How low can the lattice energy of rigid-ion MnSc₂O₄ be, over all crystal structures?

Ions are modelled as classical hard spheres with central point charges: Mn²⁺ of radius 0.85 Å, Sc³⁺ of radius 0.75 Å and O²⁻ of radius 1.4 Å. Two ions that don't overlap have the energy Z_i Z_j/r, with r in Å, so the unit is e²/(4πε₀ Å), about 14.4 eV. The radii only define a model, which needn't reproduce a real compound. Bound E₀, the infimum of the Ewald energy per formula unit over all periodic arrangements with the composition MnSc₂O₄, at any density and with any cell.

Bounds are rounded outwards (lower ones down, upper ones up), and the separate crystals' energies up. Gaps come from the printed bounds, as does the final percentage saved, which is rounded up.

Onsager spreads each charge over its ion's surface. By Newton's theorem no pair energy changes, and the total with the self-energies Z²/(2R) is a nonnegative field energy. So E₀ ≥ −(4/0.85 + 18/0.75 + 16/1.4)/2 ≈ −(4.7059 + 24 + 11.4286)/2 ≥ −20.07. Shells of like sign may overlap, since that only lowers their repulsion. So the cations' shells can grow by δ if the anions' shrink by δ. The best δ solves 4/(0.85 + δ)² + 18/(0.75 + δ)² = 16/(1.4 − δ)², and δ = 0.4 gives E₀ ≥ −(4/1.25 + 18/1.15 + 16/1)/2 ≈ −(3.2 + 15.6522 + 16)/2 ≥ −17.43.

The contact distances are Mn–Mn 1.7, Mn–Sc 1.6, Mn–O 2.25, Sc–Sc 1.5, Sc–O 2.15, O–O 2.8, and the radius ratios are 0.61 and 0.54. Each structure type (or its antitype) below has its free parameters tuned within a range and is shrunk until ions touch. Only the nearest shells are listed.
type | O around Mn | O around Sc | touching, to 0.5% | volume (Å³) | E, at most
spinel | 4 at 2.26, 12 at 3.86 | 6 at 2.15, 2 at 3.70 | Mn–O, Sc–O, O–O | 96.7 | −14.601
K₂NiF₄ (c/a = 2.8) | 4 at 2.25, 2 at 2.39 | 1 at 2.15, 4 at 2.85 | Mn–O, Sc–O | 128 | −12.473
The first is Fd-3m (origin choice 1) with a = 9.179, Mn at (0, 0, 0), Sc at (5/8, 5/8, 5/8), O at (0.392, 0.392, 0.392). Separate crystals, MnO (rock salt type, −3.10678) + Sc₂O₃ (corundum type, −11.62127), give −14.728, which is lower.
The spinel type lies 2.829 above the better smearing bound. No shells overlap in it, so all of that is field energy.

More generally, replace each pair energy by a smooth h_ij(r) that is no larger beyond contact. If the matrix of Fourier transforms ĥ_ij(k) is positive semidefinite, the sum of h over all pairs and self-pairs is a sum of squares over k, so E₀ ≥ −[h_MnMn(0) + 2h_ScSc(0) + 4h_OO(0)]/2. A semidefinite program takes h_ij as a Gaussian-smoothed pair energy plus a polynomial in r² times a Gaussian, and interval arithmetic verifies it. Its dual is the relaxed optimum, a set of neighbour shells (uncertified, and counted only above 0.02 neighbours) that no crystal need have. Gaps are relative to the best lattice energy found.
method | O touching Mn | O touching Sc | h_MnMn(0), h_ScSc(0), h_OO(0) | lower bound | gap | seconds (per Gaussian width)
ionic radii | – | – | 4.706, 12.000, 2.857 | −20.07 | 36% | –
shifted radii | – | – | 3.200, 7.826, 4.000 | −17.43 | 18% | –
degree 3 | 5.84 | 9.18 | 2.7740, 6.6595, 3.8286 | −15.704 | 6.6% | 1.5
degree 7 | 5.28 | 8.41 | 2.533, 6.109, 4.007 | −15.390 | 4.5% | 2.1
degree 15 | 5.29 | 8.25 | 2.540, 6.116, 3.979 | −15.344 | 4.2% | 3.3
degree 23 | 5.29 | 8.24 | 2.5391, 6.1135, 3.9798 | −15.343 | 4.2% | 7.0
So −15.343 ≤ E₀ ≤ −14.728.

nearest shells | relaxed optimum | spinel type
Mn around Mn | 1.98 at 3.36, 0.85 at 4.66 | 4 at 3.97, 12 at 6.49
Sc around Mn | 6.58 at 3.25, 1.45 at 4.54 | 12 at 3.81, 16 at 5.96
O around Mn | 5.29 at 2.25, 5.21 at 3.78 | 4 at 2.26, 12 at 3.86
Sc around Sc | 10.4 at 3.15, 2.98 at 4.41 | 6 at 3.25, 12 at 5.62
O around Sc | 8.24 at 2.15, 8.51 at 3.66 | 6 at 2.15, 2 at 3.70
O around O | 11.2 at 2.80, 14.8 at 4.26 | 3 at 2.80, 6 at 3.26
Without the hard cores between like charges, the bound falls to −15.554, and the optimum has O–O pairs at 2.62.

So forming MnSc₂O₄ from the separate crystals above can save at most 4.2% of their lattice energy.